Ising model on the simple cubic lattice, with J₁, J₂, J₃, J₅ and h

The infinite simple cubic lattice consists of the integer points (x, y, z), with metric R² = x² + y² + z². Each site has a spin σ = ±1, and H = Σ J σᵢσⱼ − Σ h σᵢ, counting each pair once, with couplings labelled by symmetry class.

class | R² | example | pairs per site
1 | 1 | (0,0,0) to (1,0,0) | 3
2 | 2 | (0,0,0) to (1,1,0) | 6
3 | 3 | (0,0,0) to (1,1,1) | 4
5 | 5 | (0,0,0) to (2,1,0) | 12

Bound the ground-state energy per site, E₀, for (J₁, J₂, J₃, J₅, h) = (3, 1, −3, 1, 3), (6, 3, 1, 1, 40), (5, 3, 1, 1, 94) and (8, 3, 4, −1, 91).

With spatial averages M = ⟨σ⟩ and C = ⟨σᵢσⱼ⟩, the energy per site is E = 3J₁C₁ + 6J₂C₂ + 4J₃C₃ + 12J₅C₅ − hM. An inequality that holds in every state of a small cluster can be averaged over all the cluster's symmetry images. That makes it a linear constraint on these moments in any configuration, periodic or not. Below, a, b, c, … are the values on a cluster's sites, in order, and brackets give the classes of their pairs. Each step adds a constraint that the last optimum violates, and minimizes E again. The steps were picked from a wider search, with the final certificate known.

For (3, 1, −3, 1, 3), E = −3M + 9C₁ + 6C₂ − 12C₃ + 12C₅. Term by term, E ≥ −42 at the moments (M, C₁, C₂, C₃, C₅) = (1, −1, −1, 1, −1).
On the pair a (0,0,0), b (2,1,0) [in class 5], L₁ = ⟨(1−a)(1−b)⟩ = 1 − 2M + C₅ ≥ 0. It was −2 at the last optimum; now linear programming gives E ≥ −39 at (0, −1, −1, 1, −1).
On the triangle a (0,0,0), b (2,1,0), c (1,2,0) [bc in class 2; ab, ac in 5], ⟨(a+b+c)²⟩ = 3 + 2C₂ + 4C₅ ≥ 1, as the sum is odd, so L₂ = 1 + C₂ + 2C₅ ≥ 0. It was −2; now E ≥ −57/2 at (1/2, −1, −1, 1, 0).
On (0,0,0), (1,0,0), (0,1,0) [ab, ac in 1; bc in 2], (a+b+c)² ≥ 1 gives L₃ = 1 + 2C₁ + C₂ ≥ 0. It was −2; now E ≥ −27 at (0, −1, 1, 1, −1).
On (0,0,0), (1,1,0), (0,0,1) [ac in 1; ab in 2; bc in 3], (a−b+c)² ≥ 1 gives L₄ = 1 + C₁ − C₂ − C₃ ≥ 0. It was −2; now E ≥ −22 at (1/3, −1/3, −1/3, 1, −1/3).
On the square a (0,0,0), b (1,0,0), c (0,1,0), d (1,1,0) [ab, ac, bd, cd in 1; ad, bc in 2], ⟨(a+b+c+d−1)²⟩ = 5 − 8M + 8C₁ + 4C₂ ≥ 1, so L₅ = 1 − 2M + 2C₁ + C₂ ≥ 0. It was −2/3; now E ≥ −21 at (0, −1/3, −1/3, 1, −1/3).
The certificate is E + 21 = 6L₂ + (3/2)L₃ + 3L₄ + (3/2)L₅ + 9(1 − C₃), in which no term is negative. From above, a search of periodic cells suggests σ = −1 only where y + z ≡ 0 mod 2 (2-site cell). Per cell 4 of 6, 8 of 12, 0 of 8 and 16 of 24 pairs are antiparallel, which matches the optimum, so E₀ = −21.
Relative to the ordering energy (a uniformly random configuration’s energy minus this one’s), 21, the gap went 100%, 86%, 36%, 29%, 4.8%, 0, and dropping one constraint reopens it to 43% (L₂), 14% (L₃), 29% (L₄) or 4.8% (L₅). For general couplings the multipliers are 6J₅ on L₂, (2J₁ + 4J₂ − 4J₅ − h)/2 on L₃, J₁ − 4J₂ + 4J₅ on L₄, h/2 on L₅ and 4J₂ − J₁ − 4J₃ − 4J₅ on (1 − C₃). Varying h alone, the proof holds for 0 ≤ h ≤ 6.

For (6, 3, 1, 1, 40), E = −40M + 18C₁ + 18C₂ + 4C₃ + 12C₅. With L₁ to L₅, E ≥ −33 at (1/2, 1/2, −1, −1, 0).
On (0,0,0), (1,1,0) [in class 2], L₆ = ⟨(1−a)(1−b)⟩ = 1 − 2M + C₂ ≥ 0. It was −1; now E ≥ −82/3 at (1/3, 0, −1/3, −1, −1/3).
On (0,0,0), (2,1,0), (1,0,1) [ac in 2; bc in 3; ab in 5], (a+b+c)² ≥ 1 gives L₇ = 1 + C₂ + C₃ + C₅ ≥ 0. It was −2/3; now E ≥ −74/3 at (1/3, 0, −1/3, −1/3, −1/3).
On a (−1,−1,0), b (0,0,0), c (1,0,0), d (0,1,0) [bc, bd in 1; ab, cd in 2; ac, ad in 5], ⟨(a+b+c+d−1)²⟩ = 5 − 8M + 4C₁ + 4C₂ + 4C₅ ≥ 1, so L₈ = 1 − 2M + C₁ + C₂ + C₅ ≥ 0. It was −1/3; now E ≥ −24 at (1/2, 0, 0, −1, 0).
On (0,0,0), (1,1,1) [in class 3], L₉ = ⟨(1−a)(1−b)⟩ = 1 − 2M + C₃ ≥ 0. It was −1; now E ≥ −21 at (1/4, 0, −1/2, −1/2, 0).
On a (0,0,0), b (1,0,0), c (0,1,0), d (1,1,0), e (0,0,1), f (1,0,1), g (0,1,1) [ab, ac, ae, bd, bf, cd, cg, ef, eg in 1; ad, af, ag, bc, be, ce, df, dg, fg in 2; bg, cf, de in 3], ⟨(a+b+c+d+e+f+g−2)²⟩ = 11 − 28M + 18C₁ + 18C₂ + 6C₃ ≥ 1, so L₁₀ = 5 − 14M + 9C₁ + 9C₂ + 3C₃ ≥ 0. It was −9/2; now E ≥ −18 at (1/4, −1/2, 1/2, −1/2, −1/2).
The certificate is E + 18 = 3L₁ + 9L₈ + L₉ + L₁₀. Take σ = −1 only at (0,0,0), (1,1,0), (1,0,1), with periods (2,0,0), (0,2,0), (0,0,2) (8-site cell). Per cell 18 of 24, 12 of 48, 24 of 32 and 72 of 96 pairs are antiparallel, which matches the optimum, so E₀ = −18.
Relative to the ordering energy, 18, the gap went 83%, 52%, 37%, 33%, 17%, 0, and dropping one constraint reopens it to 6.7% (L₁), 9.9% (L₈), 1.6% (L₉) or 17% (L₁₀). The simpler choice of σ = −1 only where x + y + z ≡ 0 mod 2 (2-site cell, rock-salt order) has moments (0, −1, 1, −1, −1), so the certificate's nonzero term is L₁₀ = 2, and it lies 2 above the lower bound.

For (5, 3, 1, 1, 94), E = −94M + 15C₁ + 18C₂ + 4C₃ + 12C₅. With L₁ to L₁₀, E ≥ −107/2 at (3/4, 0, 1/2, 1/2, 1/2).
On (0,0,0), (1,0,0) [in class 1], L₁₁ = ⟨(1−a)(1−b)⟩ = 1 − 2M + C₁ ≥ 0. It was −1/2; now E ≥ −327/7 at (4/7, 1/7, 1/7, 1/7, 1/7).
On a (0,0,−1), b (0,−1,0), c (2,0,0), d (1,1,0), e (1,0,1) [ab, cd, ce, de in 2; ad, be in 3; ac, ae, bc, bd in 5], ⟨(a+b+c+d+e−2)²⟩ = 9 − 20M + 8C₂ + 4C₃ + 8C₅ ≥ 1, so L₁₂ = 2 − 5M + 2C₂ + C₃ + 2C₅ ≥ 0. It was −1/7; now E ≥ −233/5 at (3/5, 1/5, 1/5, 1/5, 1/5).
On the cube a (0,0,0), b (1,0,0), c (0,1,0), d (1,1,0), e (0,0,1), f (1,0,1), g (0,1,1), k (1,1,1) [ab, ac, ae, bd, bf, cd, cg, dk, ef, eg, fk, gk in 1; ad, af, ag, bc, be, bk, ce, ck, df, dg, ek, fg in 2; ak, bg, cf, de in 3], ⟨(a+b+c+d+e+f+g+k−5)²⟩ = 33 − 80M + 24C₁ + 24C₂ + 8C₃ ≥ 1, so L₁₃ = 4 − 10M + 3C₁ + 3C₂ + C₃ ≥ 0. It was −3/5; now E ≥ −46 at (3/4, 1/2, 1/2, 1/2, 1/2).
The certificate is E + 46 = 12L₁ + 15L₆ + 3L₉ + 12L₁₁ + L₁₃. Take σ = −1 only at (0,0,0), with periods (2,0,0), (0,2,0), (0,0,2) (8-site cell). Per cell 6 of 24, 12 of 48, 8 of 32 and 24 of 96 pairs are antiparallel, which matches the optimum, so E₀ = −46.
Relative to the ordering energy, 46, the gap went 16%, 1.6%, 1.3%, 0, and dropping one constraint reopens it to 24% (L₁), 11% (L₆), 6.5% (L₉), 5.2% (L₁₁) or 1.3% (L₁₃). As C₁ = 1/2 − (3/2)L₆ − (1/2)L₉ − (1/2)L₁₁ + (1/2)L₁₃, any configuration within ε of E₀ has 1/2 − (1/6)ε ≤ C₁ ≤ 1/2 + (1/2)ε.

For (8, 3, 4, −1, 91), E = −91M + 24C₁ + 18C₂ + 16C₃ − 12C₅. With L₁ to L₁₃, E ≥ −825/16 at (7/16, −1/8, 7/24, −1/8, 1).
On the sites of L₂, (b+c−a)² ≥ 1 gives L₁₄ = 1 + C₂ − 2C₅ ≥ 0. It was −17/24; now E ≥ −193/4 at (3/4, 1/2, 1/2, 1/2, 3/4).
On a (−1,0,0), b (0,0,0), c (1,0,0), d (0,2,0), e (0,0,1) [ab, bc, be in 1; ae, ce in 2; ac, bd in a further class 4, with R² = 4; ad, cd, de in 5], ⟨(a+b+c−d+e−2)²⟩ = 9 − 12M + 6C₁ + 4C₂ − 6C₅ ≥ 1, so L₁₅ = 4 − 6M + 3C₁ + 2C₂ − 3C₅ ≥ 0. It was −1/4; now E ≥ −189/4 at (3/4, 1/2, 1/2, 1/2, 2/3).
The certificate is E + 189/4 = (13/4)L₆ + (55/4)L₉ + (21/4)L₁₁ + (9/4)L₁₃ + 4L₁₅. Take σ = −1 only at (0,0,0), with periods (2,0,0), (1,2,0), (1,0,2) (8-site cell). Per cell 6 of 24, 12 of 48, 8 of 32 and 16 of 96 pairs are antiparallel, which matches the optimum, so E₀ = −189/4.
Relative to the ordering energy, 189/4, the gap went 9.1%, 2.1%, 0, and dropping one constraint reopens it to 0.98% (L₆), 44% (L₉), 1.5% (L₁₁), 3.4% (L₁₃) or 2.1% (L₁₅). For general couplings the multipliers are (3h − 18J₁ − 12J₂ − 24J₃ − 16J₅)/4 on L₆, (8J₃ + h − 6J₁ − 12J₂ − 16J₅)/4 on L₉, (3h − 6J₁ − 36J₂ − 24J₃)/4 on L₁₁, (6J₁ + 12J₂ + 8J₃ + 16J₅ − h)/4 on L₁₃ and −4J₅ on L₁₅. Varying h alone, the proof holds for 260/3 ≤ h ≤ 100. Above 100 the structure is beaten by σ = +1 everywhere, with moments (1, 1, 1, 1, 1).

The searches whose results were kept took 1 s.